Choosing moments to bound the energy of an acyclic C₁₁H₁₃ anion in the Pariser–Parr–Pople model

The neutral parent is C₁₁H₁₃, with the SMILES [CH2]C(=C)C(=C)C(C=C)=CC=C. Its 11 carbons, numbered in that order, have one π orbital each, and the 10 bonds are 1–2–3, 4–5, 6–7–8, 9–10–11, 2–4, 4–6 and 6–9. The Hamiltonian is H = −t Σ hᵢⱼ + U Σ nᵢ↑nᵢ↓ + Σ Vᵢⱼ(nᵢ − 1)(nⱼ − 1), where hᵢⱼ = Σσ (c†ᵢσ cⱼσ + h.c.) hops along a bond. Here t = 2.4 eV and U = 11.26 eV. The geometry is idealized as flat, with bonds of 1.4 Å and 120° angles; 1–2–4–5, 2–4–6–7, 9–6–7–8, 4–6–9–10 and 6–9–10–11 are trans. The last sum has each pair of atoms once. At r Å apart, Vᵢⱼ is Ohno's form U/√(1 + (Ur/14.4)²) rounded to 0.01 eV, which at the shortest distances gives 7.59 eV at 1.40 Å, 5.25 eV at 2.425 Å and 4.68 eV at 2.80 Å.

E₀ is the lowest energy of this finite lattice model with 12 π electrons. Which of nine families of constraints raise a lower bound on it most cheaply?

Bounds are rounded outwards (lower ones down, upper ones up), and in the table of candidates, shares between 1.5% and 2% are rounded down. Unless stated otherwise, gaps and percentages come from the printed numbers.

The Hückel levels are ±5.290, ±3.951, ±3.028, ±2.013, ±0.884 and 0 eV, so 12 free electrons close a shell below a gap of 0.884 eV, at a total of −30.33 eV. With the interaction, the best determinant found, which breaks spin symmetry with |n↑ − n↓| up to 0.69, gives E₀ ≤ −10.751 eV, and a Lanczos vector of spin 0 over 213,444 determinants gives E₀ ≤ −11.924 eV. Their difference, 1.173 eV, serves as the correlation energy.

A ground state makes the matrix ⟨A†B⟩ positive semidefinite for A, B in any list of operators, and has ⟨A†(Σnᵢ − 12)⟩ = 0, so the least ⟨H⟩ under these conditions is a lower bound. The first list has 1, cᵢσ, nᵢ, nᵢ↑nᵢ↓, cᵢ↑cᵢ↓, the spins Sᵢ and their adjoints. Averaging over spin rotations leaves 407 unknown moments, and the bound is −20.179 eV. No state has the optimal moments found. They make atom 4 empty, single and double with probabilities p₀ = 0.000, p₁ = 0.974 and p₂ = 0.026, for which Cauchy–Schwarz limits √(⟨h₂₄⟩² + ⟨h₄₅⟩² + ⟨h₄₆⟩²) to √(8p₁)(√p₀ + √p₂) = 0.45, yet they have √(0.703² + 1.612² + 0.863²) = 1.96.

At atom 2 the equations of motion are
  [c₂↑, H] = −2.4c₁↑ − 2.4c₃↑ − 2.4c₄↑ + 11.26n₂↓c₂↑ + φc₂↑,
  [n₂↓c₂↑, H] = 11.26n₂↓c₂↑ + φn₂↓c₂↑ − 2.4(n₂↓c₁↑ − S⁻₂c₁↓ + c†₁↓c₂↑c₂↓) − 2.4(n₂↓c₃↑ − S⁻₂c₃↓ + c†₃↓c₂↑c₂↓) − 2.4(n₂↓c₄↑ − S⁻₂c₄↓ + c†₄↓c₂↑c₂↓),
where φ = 7.59(n₁ − 1) + 7.59(n₃ − 1) + 7.59(n₄ − 1) + 5.25(n₅ − 1) + … is the potential of the other atoms.
They suggest some of these nine candidates, each taken together with adjoints, spin-rotated images and i ↔ j:
- Hubbard operators: nᵢ↓cᵢ↑ on the 11 atoms
- bond hops: c†ᵢσ cⱼσ′ on the 10 bonds
- spin-dressed electrons: Sᶻᵢcⱼ↑ + S⁻ᵢcⱼ↓ on the 10 bonds
- charge-dressed electrons: nᵢcⱼ↑ on the 10 bonds
- spin twists: Sᵢ×Sⱼ on the 10 bonds
- assisted hops: Σσ (nᵢ,−σ − ½)c†ᵢσ cⱼσ on the 10 bonds
- distant spin dressings: Sᶻᵢcₖ↑ + S⁻ᵢcₖ↓ on the 12 pairs i, k two bonds apart
- distant charge dressings: nᵢcₖ↑ on the 12 pairs i, k two bonds apart
- two-site density matrices: ρ ⪰ 0 on the 10 bonds

Each round tries every candidate left. The table gives the share of the remaining gap that it closes, and in brackets the moments that it adds. Of those that close at least 2% and a third of the round's largest share, the best per added moment is kept. A row ends when its family is kept, and too large means over 3500 moments. We stop after six rounds. Figures for sets whose bounds aren't printed use unrounded values.

candidate | round 1 | round 2 | round 3 | round 4 | round 5 | round 6
Hubbard operators | 41% (165) | 29% (135)
bond hops | 71% (458) | 62% (438) | 51% (438)
spin-dressed electrons | 0% (378) | 25% (348) | 14% (528) | 23% (492)
charge-dressed electrons | 28% (378) | 16% (348) | 29% (528) | 12% (492) | 15% (768)
spin twists | 0% (45) | 3% (45) | 1% (45) | 4% (135) | 1% (111) | 0.4% (111)
assisted hops | 26% (786) | 16% (756) | 10% (744) | 10% (1020) | 11% (984) | 8% (912)
distant spin dressings | 0% (496) | 1% (496) | 9% (658) | 13% (608) | 9% (966) | too large
distant charge dressings | 1.5% (490) | 2% (490) | 18% (652) | 5% (602) | 5% (999) | 8% (1215)
two-site density matrices | 28% (30)

round | added | moments | largest block | seconds for the kept set | E₀ ≥ | gap/correlation energy
1 | two-site density matrices | 437 | 22 | 0.4 | −17.901 | 510%
2 | Hubbard operators | 572 | 22 | 0.5 | −16.159 | 361%
3 | bond hops | 1010 | 42 | 1.8 | −13.990 | 176%
4 | spin-dressed electrons | 1502 | 42 | 3.1 | −13.506 | 135%
5 | charge-dressed electrons | 2270 | 62 | 11 | −13.267 | 114%
6 | assisted hops | 3182 | 82 | 20 | −13.161 | 105%

The spin-dressed electrons work together with the two-site density matrices: they raise the bound by under 0.001 eV in round 1, but by 1.508 eV in round 2. Once the bond hops are in, the gain from charge-dressed electrons falls from 1.213 eV to 0.240 eV. Leaving one family out of the final set multiplies its gap by 1.08 (two-site density matrices), 1.12 (Hubbard operators), 1.87 (bond hops), 1.27 (spin-dressed electrons), 1.14 (charge-dressed electrons) and 1.09 (assisted hops).

Here are some uncertified moments of the optima found, beside the trial state's. Spin correlations are left out where the energy needn't fix them yet.

moment | round 1 | round 2 | round 6 | trial state
⟨n₁⟩ | 1.241 | 1.128 | 1.152 | 1.023
⟨n₂⟩ | 1.007 | 1.022 | 1.017 | 0.960
⟨n₃⟩ | 1.241 | 1.198 | 1.194 | 1.067
⟨n₄⟩ | 0.969 | 0.989 | 0.985 | 1.018
⟨n₅⟩ | 1.151 | 1.147 | 1.147 | 1.157
⟨n₁↑n₁↓⟩ | 0.255 | 0.190 | 0.215 | 0.125
⟨n₂↑n₂↓⟩ | 0.128 | 0.232 | 0.227 | 0.184
⟨n₃↑n₃↓⟩ | 0.254 | 0.247 | 0.247 | 0.149
⟨n₄↑n₄↓⟩ | 0.098 | 0.211 | 0.200 | 0.221
⟨n₅↑n₅↓⟩ | 0.203 | 0.233 | 0.229 | 0.241
⟨h₁₂⟩ | 1.287 | 1.294 | 1.226 | 1.230
⟨h₂₃⟩ | 1.272 | 1.279 | 1.257 | 1.244
⟨h₂₄⟩ | 0.831 | 0.750 | 0.747 | 0.658
⟨h₄₅⟩ | 1.505 | 1.525 | 1.462 | 1.446
⟨h₄₆⟩ | 0.922 | 0.892 | 0.883 | 0.904
⟨S₁·S₂⟩ | – | – | −0.218 | −0.251
⟨S₂·S₃⟩ | – | – | −0.221 | −0.254
⟨S₂·S₄⟩ | – | – | −0.079 | −0.060
⟨S₄·S₅⟩ | – | – | −0.313 | −0.298

The mean occupations per one-electron orbital, each rounded on its own, are:

level | round 1 | round 2 | round 6 | trial state
−5.290 | 1.998 | 1.996 | 1.985 | 1.983
−3.951 | 1.996 | 1.992 | 1.976 | 1.963
−3.028 | 1.970 | 1.990 | 1.965 | 1.958
−2.013 | 1.995 | 1.966 | 1.933 | 1.909
−0.884 | 1.983 | 1.928 | 1.868 | 1.913
0.000 | 1.527 | 1.339 | 1.318 | 1.003
0.884 | 0.497 | 0.698 | 0.713 | 1.007
2.013 | 0.012 | 0.055 | 0.099 | 0.116
3.028 | 0.014 | 0.020 | 0.076 | 0.070
3.951 | 0.003 | 0.011 | 0.043 | 0.049
5.290 | 0.006 | 0.004 | 0.024 | 0.029

With the multipliers checked in interval arithmetic, the families kept give −13.161 ≤ E₀ ≤ −11.924 eV. For the plain Hubbard model on the same graph, in units of t, here is the bracket with the first list and Hubbard operators, and the share of it that one more family closes.

model | Hubbard, U = 1t | Hubbard, U = 2t | Hubbard, U = 4t
E₀ ≤ | −9.503 | −6.841 | −2.793
E₀ ≥ | −9.788 | −7.580 | −4.003
bond hops | 12% | 9% | 10%
spin-dressed electrons | 61% | 48% | 50%
charge-dressed electrons | 24% | 16% | 17%
spin twists | 0% | 0% | 0%
assisted hops | 0.3% | 1% | 6%
distant spin dressings | 53% | 39% | 35%
distant charge dressings | 18% | 12% | 9%
two-site density matrices | 9% | 5% | 12%